Certified correlations of the spin-(1, ½) XXZ bond-alternating chain with rhombic anisotropy

Each cell n ∈ ℤ has spins aₙ and bₙ of lengths 1 and ½ (ħ = 1), and

H = Σₙ [−(aˣₙbˣₙ + aʸₙbʸₙ) − 2 aᶻₙbᶻₙ + bˣₙaˣₙ₊₁ + bʸₙaʸₙ₊₁ + 2 bᶻₙaᶻₙ₊₁ − [(aˣₙ)² − (aʸₙ)²]].

Bound the mean of O = bˣₙaˣₙ₊₁ + bʸₙaʸₙ₊₁, averaged over n, in every ground state, and then other correlations.

Bounds, including those on probabilities, are rounded outwards (lower ones down, upper ones up). Widths and probabilities come from the printed bounds.

The spectrum of O runs from about −0.707 to about 0.707. A matrix-product state of bond dimension χ = 32 has energy at most U = −2.3697 per cell. A ground state of H is a trial state for H + tΣₙO, so if that operator's energy is at least L(t), then t⟨O⟩ ≥ L(t) − U.

For t = 0.5, that operator is the sum of the translates of

K = −0.6 (aˣ₂bˣ₂ + aʸ₂bʸ₂) − 0.4 (aˣ₃bˣ₃ + aʸ₃bʸ₃) − 1.7 aᶻ₂bᶻ₂ − 0.3 aᶻ₃bᶻ₃ + 0.5 (bˣ₁aˣ₂ + bʸ₁aʸ₂) + bˣ₂aˣ₃ + bʸ₂aʸ₃ + 0.6 bᶻ₁aᶻ₂ + 1.4 bᶻ₂aᶻ₃ − 0.5 [(aˣ₂)² − (aʸ₂)²] − 0.5 [(aˣ₃)² − (aʸ₃)²].

The sectors of K begin at −2.5624 for even parity under Π(−1)^(s − m) and −2.5624 for odd. So ⟨O⟩ ≥ (−2.563 + 2.3697)/0.5 ≥ −0.387.

For t = −0.5, take

K = −(aˣ₁bˣ₁ + aʸ₁bʸ₁) − 2 aᶻ₁bᶻ₁ + 0.5 (bˣ₁aˣ₂ + bʸ₁aʸ₂) + 2 bᶻ₁aᶻ₂ − 0.45 [(aˣ₁)² − (aʸ₁)²] − 0.55 [(aˣ₂)² − (aʸ₂)²].

The sectors of K begin at −2.300 for even parity and −2.300 for odd. So ⟨O⟩ ≤ (−2.300 + 2.3697)/(−0.5) ≤ −0.139.

Averaged over translations, any state's density matrix on the consecutive sites b₁, a₂, b₂, a₃, b₃, a₄ (written b₁…a₄) has equal marginals on its first and last four spins. Minimizing the energy over all such matrices, at round values of t picked with hindsight from the optimization below, gives:

t | L(t) | ⟨O⟩
−0.5 | −2.276 | ≤ −0.187
−0.2 | −2.3268 | ≤ −0.214
−0.1 | −2.3488 | ≤ −0.209
0.1 | −2.4001 | ≥ −0.304
0.2 | −2.4294 | ≥ −0.299
0.5 | −2.531 | ≥ −0.323

With t optimized for each side, and shown rounded, the interval closes as follows. Each row rests on separate certificates, which are not printed. Widths are fractions of the operator's spectral range.

best cluster tried of each length, by L(0) | L(0) | best t (lower, upper) | ⟨O⟩ | width | time
a₁b₁a₂ | −2.422 | 0.75, −0.606 | −0.467 to −0.148 | 23% | 0.05 s
a₁…b₂ | −2.421 | 0.73, −0.605 | −0.461 to −0.148 | 22% | 0.06 s
b₁…b₃ | −2.382 | 0.299, −0.291 | −0.348 to −0.193 | 11% | 0.1 s
b₁…a₄ | −2.3733 | 0.17, −0.168 | −0.298 to −0.215 | 5.9% | 2 s

Without any U, b₁…a₄ allows −0.708 to 0.708; with U = −2.236 (χ = 1), −0.502 to 0.008; with U = −2.36329 (χ = 2), −0.326 to −0.186.

The same method bounds other means. The last two columns, from the density matrix that gives L(0) and from the trial state, are uncertified.

operator | spectral range | proved on b₁…a₄ | width | at L(0) | trial state
aˣₙbˣₙ + aʸₙbʸₙ | 1.414 | 0.019 to 0.059 | 2.8% | 0.037 | 0.029
aᶻₙbᶻₙ | 1 | 0.372 to 0.415 | 4.3% | 0.395 | 0.400
bˣₙaˣₙ₊₁ + bʸₙaʸₙ₊₁ | 1.414 | −0.298 to −0.215 | 5.9% | −0.257 | −0.249
bᶻₙaᶻₙ₊₁ | 1 | −0.434 to −0.397 | 3.7% | −0.417 | −0.421
(aˣₙ)² − (aʸₙ)² | 2 | 0.405 to 0.505 | 5.0% | 0.455 | 0.450
(aᶻₙ)² | 1 | 0.940 to 0.971 | 3.1% | 0.957 | 0.961
aˣₙbˣₙ | 1 | 0.031 to 0.099 | 6.8% | 0.065 | 0.049
aʸₙbʸₙ | 1 | −0.046 to −0.008 | 3.8% | −0.027 | −0.020
bˣₙaˣₙ₊₁ | 1 | −0.191 to −0.135 | 5.6% | −0.163 | −0.157

These averages over n have consequences. The spin aₙ has z component 0 with mean probability 2.9 to 6.0%.